Hydrogen in a spherical cavity with a screening cloud: hypervirial bounds

In atomic units, H = −½∇² − 1/r + 0.15 − 0.0005r² acts in the 3D continuum region r < 10, with ψ = 0 at r = 10. The terms after the first two are the potential of a uniform cloud of charge −1 that fills the ball. Use moments of the density to locate E, the lowest level with ℓ = 2, and its force on the wall at r = R = 10, meaning −∂E/∂R at fixed potential. Levels are counted within that sector.

Bounds, including intermediate ones, are rounded outwards (lower ones down, upper ones up), and the e at which the search starts is rounded down. Gaps come from the printed numbers.

With r = 10x and e = 200E, u = r × (radial function) obeys −u″ + Qu = eu, where Q = 6/x² − 20/x + 30 − 10x². Let ∫u² dx = 1 and w = u′(1)². For g(0) = 0, the commutator with g∂ + ∂g gives ⟨Dg⟩ = g(1)w, where Dg = ½g‴ + 2(e − Q)g′ − Q′g. So
  g = x: w = 2e + 20⟨1/x⟩ − 60 + 40⟨x²⟩
  g = x²: w = 4e⟨x⟩ − 12⟨1/x⟩ + 60 − 120⟨x⟩ + 60⟨x³⟩
  g = x³: w = 6e⟨x²⟩ − 21 + 100⟨x⟩ − 180⟨x²⟩ + 80⟨x⁴⟩
  g = x⁴: w = 8e⟨x³⟩ − 24⟨x⟩ + 140⟨x²⟩ − 240⟨x³⟩ + 100⟨x⁵⟩
  g = x⁵: w = 10e⟨x⁴⟩ − 18⟨x²⟩ + 180⟨x³⟩ − 300⟨x⁴⟩ + 120⟨x⁶⟩
  g = x⁶: w = 12e⟨x⁵⟩ + 220⟨x⁴⟩ − 360⟨x⁵⟩ + 140⟨x⁷⟩
  g = x⁷: w = 14e⟨x⁶⟩ + 33⟨x⁴⟩ + 260⟨x⁵⟩ − 420⟨x⁶⟩ + 160⟨x⁸⟩
  g = x⁸: w = 16e⟨x⁷⟩ + 84⟨x⁵⟩ + 300⟨x⁶⟩ − 480⟨x⁷⟩ + 180⟨x⁹⟩
If Dg > 0 inside and g(1) ≤ 0, the two sides have opposite signs, so no level has that e. Dg is linear in e, so checking two energies excludes all between. The windows below are placed knowing the levels, from local-energy bounds.

The terms 0.15 − 0.0005r² are at least 0.1. Removing the wall at r = 10 lowers every level, to the Coulomb level n = 2 + 1 = 3, so E ≥ −1²/(2·3²) + 0.1 ≥ 0.04444. The search therefore starts at e = 8.

g = x − 2x² + x³ has g(1) = 0 and
  x·Dg = e(2x − 8x² + 6x³) + 44 − 201x + 340x² − 140x³ − 120x⁴ + 80x⁵.
At e = 8 that is 44 − 185x + 276x² − 92x³ − 120x⁴ + 80x⁵, which stays above 2.4 on 0 < x < 1, coming closest near x = 0.89.
At e = 13 that is 44 − 175x + 236x² − 62x³ − 120x⁴ + 80x⁵, which stays above 0.33 on 0 < x < 1, coming closest near x = 0.78.
This excludes 8 ≤ e ≤ 13.

g = x − 4x³ + 3x⁴ has g(1) = 0 and
  x·Dg = e(2x − 24x³ + 24x⁴) + 20 + 24x − 472x² + 1180x³ − 720x⁴ − 320x⁵ + 300x⁶.
At e = 13 that is 20 + 50x − 472x² + 868x³ − 408x⁴ − 320x⁵ + 300x⁶, which stays above 3.7 on 0 < x < 1, coming closest near x = 0.59.
At e = 16 that is 20 + 56x − 472x² + 796x³ − 336x⁴ − 320x⁵ + 300x⁶, which stays above 1 on 0 < x < 1, coming closest near x = 0.63.
This excludes 13 ≤ e ≤ 16.

g = 3x − 18x² + 120x³ − 279x⁴ + 251x⁵ − 77x⁶ has g(1) = 0 and
  x·Dg = e(6x − 72x² + 720x³ − 2232x⁴ + 2510x⁵ − 924x⁶) + 276 − 3780x + 20856x² − 65058x³ + 111060x⁴ − 82640x⁵ − 180x⁶ + 30120x⁷ − 10780x⁸.
At e = 16 that is 276 − 3684x + 19704x² − 53538x³ + 75348x⁴ − 42480x⁵ − 14964x⁶ + 30120x⁷ − 10780x⁸, which stays above 0.46 on 0 < x < 1, coming closest near x = 0.28.
At e = 21 that is 276 − 3654x + 19344x² − 49938x³ + 64188x⁴ − 29930x⁵ − 19584x⁶ + 30120x⁷ − 10780x⁸, which stays above 0.33 on 0 < x < 1, coming closest near x = 0.62.
This excludes 16 ≤ e ≤ 21.

g = x − 9x² + 140x³ − 1011x⁴ + 2957x⁵ − 4055x⁶ + 2631x⁷ − 654x⁸ has g(1) = 0 and
  x·Dg = e(2x − 36x² + 840x³ − 8088x⁴ + 29570x⁵ − 48660x⁶ + 36834x⁷ − 10464x⁸) + 128 − 3540x + 39344x² − 219926x³ + 774360x⁴ − 1681177x⁵ + 1987824x⁶ − 946380x⁷ − 253780x⁸ + 420960x⁹ − 117720x¹⁰.
At e = 35 that is 128 − 3470x + 38084x² − 190526x³ + 491280x⁴ − 646227x⁵ + 284724x⁶ + 342810x⁷ − 620020x⁸ + 420960x⁹ − 117720x¹⁰, which stays above 0.74 on 0 < x < 1, coming closest near x = 0.73.
At e = 44 that is 128 − 3452x + 37760x² − 182966x³ + 418488x⁴ − 380097x⁵ − 153216x⁶ + 674316x⁷ − 714196x⁸ + 420960x⁹ − 117720x¹⁰, which stays above 3.2 on 0 < x < 1, coming closest near x = 0.81.
This excludes 35 ≤ e ≤ 44.

Local-energy bounds show that the lowest level is the only one between e = 21 and 35, with the next Δ ≈ 42.0 higher. For each degree of g, linear programs extend chains of excluded windows inwards from those two values until the steps become small, each aimed part of the way to the known level and checked exactly. On what is left, any g with g(1) = 1 puts w between the extremes of Dg.
degree | new windows | e ≥ | e ≤ | gap/Δ | w ≥ | w ≤ | seconds
4 | 0 | 21 | 35 | 0.33 | 31 | 65 | 0.07
6 | 3 | 21 | 35 | 0.33 | 34 | 65 | 0.1
8 | 17 | 24.4 | 25.7 | 0.031 | 40.1 | 43.0 | 0.4
10 | 12 | 24.815 | 24.877 | 0.0015 | 41.10 | 41.25 | 0.4
12 | 16 | 24.849 | 24.860 | 2.6e-4 | 41.183 | 41.208 | 0.7
14 | 14 | 24.85482 | 24.85513 | 7.4e-6 | 41.19632 | 41.19704 | 0.8
The best of these give 0.1242741 ≤ E ≤ 0.1242757, and the force w/(2R³) = w/2000 lies between 0.02059816 and 0.02059852.

The eigenfunction has e ≈ 24.85, ⟨1/x⟩ ≈ 1.814, ⟨x⟩ ≈ 0.5975 and ⟨x²⟩ ≈ 0.3802 (uncertified), so the first relation reads w ≈ 49.70 + 36.28 − 60.00 + 15.21 ≈ 41.2.